The Neumann gap of a polyomino of 24 squares

· · · A · · ·
· B C D E · ·
· F G H I J ·
K L M N O P ·
Q R S T · U V
· · W · · · ·
· · X · · · ·

With ∂ψ/∂n = 0 on the boundary of these 24 unit squares, the continuum −∇² has λ₁ = 0. Bound λ₂. Does the Payne–Weinberger bound for convex regions survive?

Bounds are rounded outwards (lower ones down, upper ones up). Widths come from the printed bounds.

Let m be the mean of ψ on a square. Over adjacent pairs, Σ(m − m′)² ≤ ∫|∇ψ|², and the variance within the squares is at most ∫|∇ψ|²/π². Adding the variances between and within them gives 1/λ₂ ≤ 1/a + 1/π², where a is the gap of the squares' graph Laplacian.

Dropping BF, CG, EI, FL, GM, IO, JP, QR, RS and ST leaves a tree. Join every pair of squares by its path. By Cauchy–Schwarz, 24/a is at most the largest total length of the paths through one link.

link | smaller side | sizes | each side's summed distances to it | total length
HN | ABCDEFGHIJ | 10, 14 | 16, 33 | 10×14 + 14×16 + 10×33 = 694
MN | KLMQRSWX | 8, 16 | 14, 37 | 8×16 + 16×14 + 8×37 = 648
DH | ABCDE | 5, 19 | 5, 53 | 5×19 + 19×5 + 5×53 = 455
LM | KLQR | 4, 20 | 4, 59 | 4×20 + 20×4 + 4×59 = 396
NO | OPUV | 4, 20 | 6, 49 | 4×20 + 20×6 + 4×49 = 396
OP | PUV | 3, 21 | 3, 69 | 3×21 + 21×3 + 3×69 = 333
MS | SWX | 3, 21 | 3, 61 | 3×21 + 21×3 + 3×61 = 309
PU | UV | 2, 22 | 1, 90 | 2×22 + 22×1 + 2×90 = 246
SW | WX | 2, 22 | 1, 82 | 2×22 + 22×1 + 2×82 = 230
KL | KQ | 2, 22 | 1, 80 | 2×22 + 22×1 + 2×80 = 226
CD | BC | 2, 22 | 1, 74 | 2×22 + 22×1 + 2×74 = 214
GH | FG | 2, 22 | 1, 60 | 2×22 + 22×1 + 2×60 = 186
HI | IJ | 2, 22 | 1, 60 | 2×22 + 22×1 + 2×60 = 186
UV | V | 1, 23 | 0, 112 | 23 + 112 = 135
WX | X | 1, 23 | 0, 104 | 23 + 104 = 127
KQ | Q | 1, 23 | 0, 102 | 23 + 102 = 125
BC | B | 1, 23 | 0, 96 | 23 + 96 = 119
FG | F | 1, 23 | 0, 82 | 23 + 82 = 105
IJ | J | 1, 23 | 0, 82 | 23 + 82 = 105
LR | R | 1, 23 | 0, 82 | 23 + 82 = 105
AD | A | 1, 23 | 0, 76 | 23 + 76 = 99
DE | E | 1, 23 | 0, 76 | 23 + 76 = 99
NT | T | 1, 23 | 0, 58 | 23 + 58 = 81

So a ≥ 12/347 and λ₂ ≥ 0.0344. The full Laplacian has the diagonal (1, 2, 3, 4, 2, 3, 4, 4, 4, 2, 2, 4, 4, 4, 3, 3, 2, 3, 4, 2, 2, 1, 2, 1). With 0.164 taken off it, the pivots are 0.836, 1.84, 2.29, 2.20, 1.38, 2.13, 2.49, 2.49, 2.27, 1.39, 1.84, 2.55, 2.46, 2.30, 1.15, −0.023, 7.78, 9.40, 5.65, 2.32, 1.35, 0.095, 1.21, 0.0066. Only P's is negative, so a > 0.164 and λ₂ ≥ 0.161. From above, try a bilinear ψ with these corner values:

  ·   ·   ·   3   3   ·   ·   ·
  ·  −3  −2   2   4   5   ·   ·
  ·  −4  −3   0   4   7  10   ·
−10  −7  −5  −1   4   9  12   ·
−10  −9  −7  −4   1  13  17  20
−10 −10  −9  −7  −4  18  19  20
  ·   · −12 −12   ·   ·   ·   ·
  ·   · −14 −14   ·   ·   ·   ·

Summed from A to X, ∫|∇ψ|² = (10 + 12 + 88 + 64 + 34 + 52 + 88 + 124 + 106 + 78 + 34 + 48 + 112 + 204 + 484 + 196 + 4 + 28 + 76 + 196 + 120 + 34 + 106 + 24)/6 = 387, ∫ψ² = (328 + 330 + 64 + 256 + 916 + 838 + 226 + 172 + 1348 + 3288 + 2932 + 1788 + 706 + 102 + 1870 + 5950 + 3424 + 2770 + 1678 + 538 + 10158 + 13012 + 3652 + 6096)/36 = 3469/2 and ∫ψ = 1/4. Without its mean, ψ gives λ₂ ≤ 0.224. On triangles of diameter h, Crouzeix–Raviart elements with Liu's correction, and conforming linear ones, give these lower and upper bounds:

h | edges | lower | upper | width/upper | time
1 | 159 | 0.180 | 0.224 | 20% | 10 ms
1/2 | 606 | 0.191 | 0.209 | 8.6% | 20 ms
1/4 | 2364 | 0.1964 | 0.2030 | 3.3% | 50 ms
1/8 | 9336 | 0.1983 | 0.2010 | 1.3% | 0.4 s (also bounding λ₃ to λ₆)

The farthest corners are 2 apart across and 7 in height. For a convex region, Payne and Weinberger would give λ₂ ≥ π²/53 = 0.186. Here it happens to hold, since λ₂ ≥ 0.1983.